Completing the square for a hindered plane rotor

(a) A plane rotor has H = −d²/dθ² + V with V = (1/4) cos θ − (1/4) cos 2θ + (1/4) cos 3θ, on 2π-periodic functions and in units of its rotational constant. E₀ is its lowest energy. Bound E₀ from below by factorizing H, and from above by a trial state.
(b) As in (a), with V = (1/4) cos θ − 2 cos 2θ + (1/4) cos 3θ.

Bounds are rounded outwards (lower ones down, upper ones up). Gaps, and the percentages by which bounds miss, come from the rounded numbers as printed.

(a) The ground state has no node, so work among states even in θ. With c = cos θ ∈ [−1, 1], V = c³ − c²/2 − c/2 + 1/4.

For real W(θ), integrating ‖ψ′ + Wψ‖² by parts gives H = A†A + U, with A = d/dθ + W and U = V + W′ − W². As A†A ≥ 0, E₀ ≥ inf U, and a number lies under U if the difference can be written with no negative term.

With W = ac² sin θ, U = a²c⁶ − a²c⁴ + (3a + 1)c³ − c²/2 − (2a + 1/2)c + 1/4, and inf U is largest near a = −0.518. For W = −(8c²/15) sin θ,
  W′ = 16c/15 − 8c³/5 and W² = 64c⁴/225 − 64c⁶/225
  U = 64c⁶/225 − 64c⁴/225 − 3c³/5 − c²/2 + 17c/30 + 1/4
  U + 17/60 = (1 − c)[(c + 7/8)²[(1 − c)[(64/225)(c + 1/8)² + 2/9] + 6719/14400] + (1/64)(c + 113/600)² + 1919/960000] ≥ 0
so E₀ ≥ −17/60 > −0.284.

With W = (bc² + ac) sin θ, U = b²c⁶ + 2abc⁵ + (a² − b²)c⁴ + (−2ab + 3b + 1)c³ + (−a² + 2a − 1/2)c² − (2b + 1/2)c + 1/4 − a, and inf U is largest near a = 0.402 and b = −0.210. For W = (3c/8 − c²/4) sin θ,
  W′ = −3c³/4 + 3c²/4 + c/2 − 3/8 and W² = −c⁶/16 + 3c⁵/16 − 5c⁴/64 − 3c³/16 + 9c²/64
  U = c⁶/16 − 3c⁵/16 + 5c⁴/64 + 7c³/16 + 7c²/64 − 1/8
  U + 7/40 = (c + 4/5)²[(1/16)c²(c − 23/10)² + (67/400)(c − 351/670)² + 17021/670000] + (27/6250 − 47c/25000) ≥ 0
so E₀ ≥ −7/40 = −0.175.

Upper bound. The mean energy of any trial state is at least E₀. Take ψ = 1 − c/4, so that ψ′ = (1/4) sin θ. Averaging over the normalized measure, ⟨cⁿ⁺²⟩/⟨cⁿ⟩ = (n + 1)/(n + 2) and odd moments vanish, so ⟨c²⟩ = 1/2 and ⟨c⁴⟩ = 3/8. Then
  norm = ⟨c²/16 − c/2 + 1⟩ = 1/32 + 1 = 33/32
  kinetic = ⟨−c²/16 + 1/16⟩ = −1/32 + 1/16 = 1/32
  potential = ⟨c⁵/16 − 17c⁴/32 + 39c³/32 − 15c²/64 − 5c/8 + 1/4⟩ = −51/256 − 15/128 + 1/4 = −17/256
and E₀ ≤ (1/32 − 17/256)/(33/32) = −3/88 < −0.034.

A more flexible state does better. Take ψ = 1 − c/3 + c²/6, so that ψ′ = (1/3 − c/3) sin θ. With ⟨c⁶⟩ = 5/16 as well,
  norm = ⟨c⁴/36 − c³/9 + 4c²/9 − 2c/3 + 1⟩ = 1/96 + 2/9 + 1 = 355/288
  kinetic = ⟨−c⁴/9 + 2c³/9 − 2c/9 + 1/9⟩ = −1/24 + 1/9 = 5/72
  potential = ⟨c⁷/36 − c⁶/8 + 35c⁵/72 − 119c⁴/144 + 13c³/12 − c²/18 − 2c/3 + 1/4⟩ = −5/128 − 119/384 − 1/36 + 1/4 = −73/576
and E₀ ≤ (5/72 − 73/576)/(355/288) = −33/710 < −0.046.

So −0.175 ≤ E₀ ≤ −0.046, a gap of 18% of the zero-point energy (0.699). Numerically (uncertified) E₀ ≈ −0.0513. On the same scale the lower bounds −0.284 and −0.175 miss it by 33% and 18%, and the upper bounds −0.034 and −0.046 by 2.5% and 0.76%. In the numerical state, and for the last W, ⟨A†A⟩ makes up 18% of E₀ + 7/40 and ⟨U + 7/40⟩ the other 82%.

(b) With c = cos θ ∈ [−1, 1], V = c³ − 4c² − c/2 + 2.

With W = ac sin θ, U = a²c⁴ + c³ + (−a² + 2a − 4)c² − c/2 + 2 − a, and inf U is largest near a = 1.70. For W = (5c/3) sin θ,
  W′ = 10c²/3 − 5/3 and W² = 25c²/9 − 25c⁴/9
  U = 25c⁴/9 + c³ − 31c²/9 − c/2 + 1/3
  U + 11/12 = 25c⁴/9 + c³ − 31c²/9 − c/2 + 5/4 = (25/9)(c² + 9c/50 − 13/20)² + (23/300)(c + 45/46)² + 5/1656 ≥ 0
so E₀ ≥ −11/12 > −0.917.

With W = (bc + a) sin θ, U = b²c⁴ + (2ab + 1)c³ + (a² − b² + 2b − 4)c² + (−2ab + a − 1/2)c − a² − b + 2, and inf U is largest near a = −0.547 and b = 1.26. For W = (5c/4 − 1/2) sin θ,
  W′ = 5c²/2 − c/2 − 5/4 and W² = −25c⁴/16 + 5c³/4 + 21c²/16 − 5c/4 + 1/4
  U = 25c⁴/16 − c³/4 − 45c²/16 + c/4 + 1/2
  U + 13/16 = 25c⁴/16 − c³/4 − 45c²/16 + c/4 + 21/16 = (25/16)(c² − 2c/25 − 9/10)² + (c + 1)(7/200 − c/100) + 19/1600 ≥ 0
so E₀ ≥ −13/16 > −0.813.

Upper bound. Take ψ = 1 − c, so that ψ′ = sin θ. Averaging over the normalized measure, ⟨cⁿ⁺²⟩/⟨cⁿ⟩ = (n + 1)/(n + 2) and odd moments vanish, so ⟨c²⟩ = 1/2 and ⟨c⁴⟩ = 3/8. Then
  norm = ⟨c² − 2c + 1⟩ = 1/2 + 1 = 3/2
  kinetic = ⟨−c² + 1⟩ = −1/2 + 1 = 1/2
  potential = ⟨c⁵ − 6c⁴ + 17c³/2 − c² − 9c/2 + 2⟩ = −9/4 − 1/2 + 2 = −3/4
and E₀ ≤ (1/2 − 3/4)/(3/2) = −1/6 < −0.166.

A more flexible state does better. Take ψ = 1 − c + 2c², so that ψ′ = (1 − 4c) sin θ. With ⟨c⁶⟩ = 5/16 as well,
  norm = ⟨4c⁴ − 4c³ + 5c² − 2c + 1⟩ = 3/2 + 5/2 + 1 = 5
  kinetic = ⟨−16c⁴ + 8c³ + 15c² − 8c + 1⟩ = −6 + 15/2 + 1 = 5/2
  potential = ⟨4c⁷ − 20c⁶ + 19c⁵ − 12c⁴ − 3c³/2 + 7c² − 9c/2 + 2⟩ = −25/4 − 9/2 + 7/2 + 2 = −21/4
and E₀ ≤ (5/2 − 21/4)/5 = −11/20 = −0.55.

So −0.813 ≤ E₀ ≤ −0.550, a gap of 14% of the zero-point energy (1.89). Numerically (uncertified) E₀ ≈ −0.6068. On the same scale the lower bounds −0.917 and −0.813 miss it by 16% and 11%, and the upper bounds −0.166 and −0.550 by 23% and 3.0%. In the numerical state, and for the last W, ⟨A†A⟩ makes up 14% of E₀ + 13/16 and ⟨U + 13/16⟩ the other 86%.